Three proposed lower bounds for masses 2, 1 and 4 and charges −1, −1/2 and 3/2

In the 3D continuum (ħ = 1), three particles with masses 2, 1 and 4 and charges −1, −1/2 and 3/2 have
H = p₁²/4 + p₂²/2 + p₃²/8 + 1/(2r₁₂) − 3/(2r₁₃) − 3/(4r₂₃).
E is the bottom of the spectrum at zero total momentum.
Test these claims.
(a) Give each attracted particle half of p₃²/8, for reduced masses 1.6 and 8/9, and drop the repulsion: E ≥ −1.6·(3/2)²/2 − (8/9)·(3/4)²/2.
(b) Particle 1 has at least −3/2, and screens particle 2's attraction from 3/4 to 1/4, so E ≥ −3/2 − 0.8·(1/4)²/2.
(c) With reduced masses the bare state is exp(−2r₁₃ − 0.6r₂₃), where ⟨r₁₂⟩ ≤ 2.639. Bazley's projection gives E ≥ −1.725 + min((1/2)/2.639, 0.16875).

Final and intermediate bounds are rounded outwards (lower ones down, upper ones up) unless marked otherwise, with the masses around a fixed centre rounded up. Gaps come from the printed bounds.

1. A trial state. Any state's mean energy bounds E from above. Put r₁₂ = x + y, r₁₃ = x + z, r₂₃ = y + z, with volume r₁₂r₁₃r₂₃ dx dy dz. For the weight exp(−αx − βy − γz), let Π = αβγ. In units of 1/Π³, the overlap (the integral of 1) is 2(α + β + γ)(αβ + αγ + βγ) − 4Π, and the integral of 1/r₁₂ is 2α²β² + (α + β + γ)Π. By parts, ψ = e^(−F) has ⟨p²⟩ = ⟨∇²F⟩/2. Take ψ = exp(−9r₁₃/2 − r₂₃/2).
ψ² has (α, β, γ) = (9, 1, 10), Π = 90 and overlap 2·20·109 − 4·90 = 4000. 1/r₁₂ gives 2·9² + 1800 = 1962, 1/r₁₃ gives 2·90² + 1800 = 18000 and 1/r₂₃ gives 2·10² + 1800 = 2000.
Then p₁² gives (9/2)·18000 = 81000, p₂² gives (1/2)·2000 = 1000 and p₃² gives (9/2)·18000 + (1/2)·2000 = 82000. The kinetic energy is (1/4)·81000 + (1/2)·1000 + (1/8)·82000 = 31000 and the net attraction is −(1/2)·1962 + (3/2)·18000 + (3/4)·2000 = 27519.
Multiplying the exponents by λ gives ⟨H⟩ ≤ 7.75λ² − 6.87975λ. At λ ≈ 0.4439, E ≤ −6.87975²/(4·7.75) ≤ −1.5268.

2. A bound that holds. Since p₃² = (p₁ + p₂)² = 0.63p₁² − 63p₂²/37 + (100/37)(0.37p₁ + p₂)², the kinetic energy is at least that of masses 1.53 and 1.75 around a fixed centre. Without 1/(2r₁₂) the ground state is exp(−2.295r₁₃ − 21r₂₃/16), at −1.72125 − 63/128 = −2.2134375, and the next level is 189/512 higher. The bare ground state has ⟨r₁₂⟩ = 3/4.59 + 3/(21/8) − (3·2.295² + 7·2.295·(21/16) + 3·(21/16)²)/(2·3.6075³) ≤ 1.349, so by Cauchy–Schwarz 1/(2r₁₂) is at least (1/2)/1.349 times its projector. That lifts this one state and leaves the next level where it is.
E ≥ −2.2134375 + min((1/2)/1.349, 189/512) ≥ −1.8443.

3. The claims.
(a) comes to −2.05, and is sound. The two atoms don't commute, but a sum of operators is at least the sum of their minima.
(b) comes to −1.525, and is false: the trial state lies at least 0.0018 below it. By Newton's theorem 1/(2r₂₃) is the most that a spherical cloud can repel, so this is an upper bound.
(c) comes to about −1.5562, which the bounds here don't decide. The argument fails. That state isn't an eigenfunction without repulsion. The term (1/4)p₁·p₂ takes both signs, and a correlated state can make it negative.

Result: −1.8443 ≤ E ≤ −1.5268. Relative to the trial state's total binding, 1.5268, the gaps are 20.8% (Bazley) and 34.3% (claim (a)).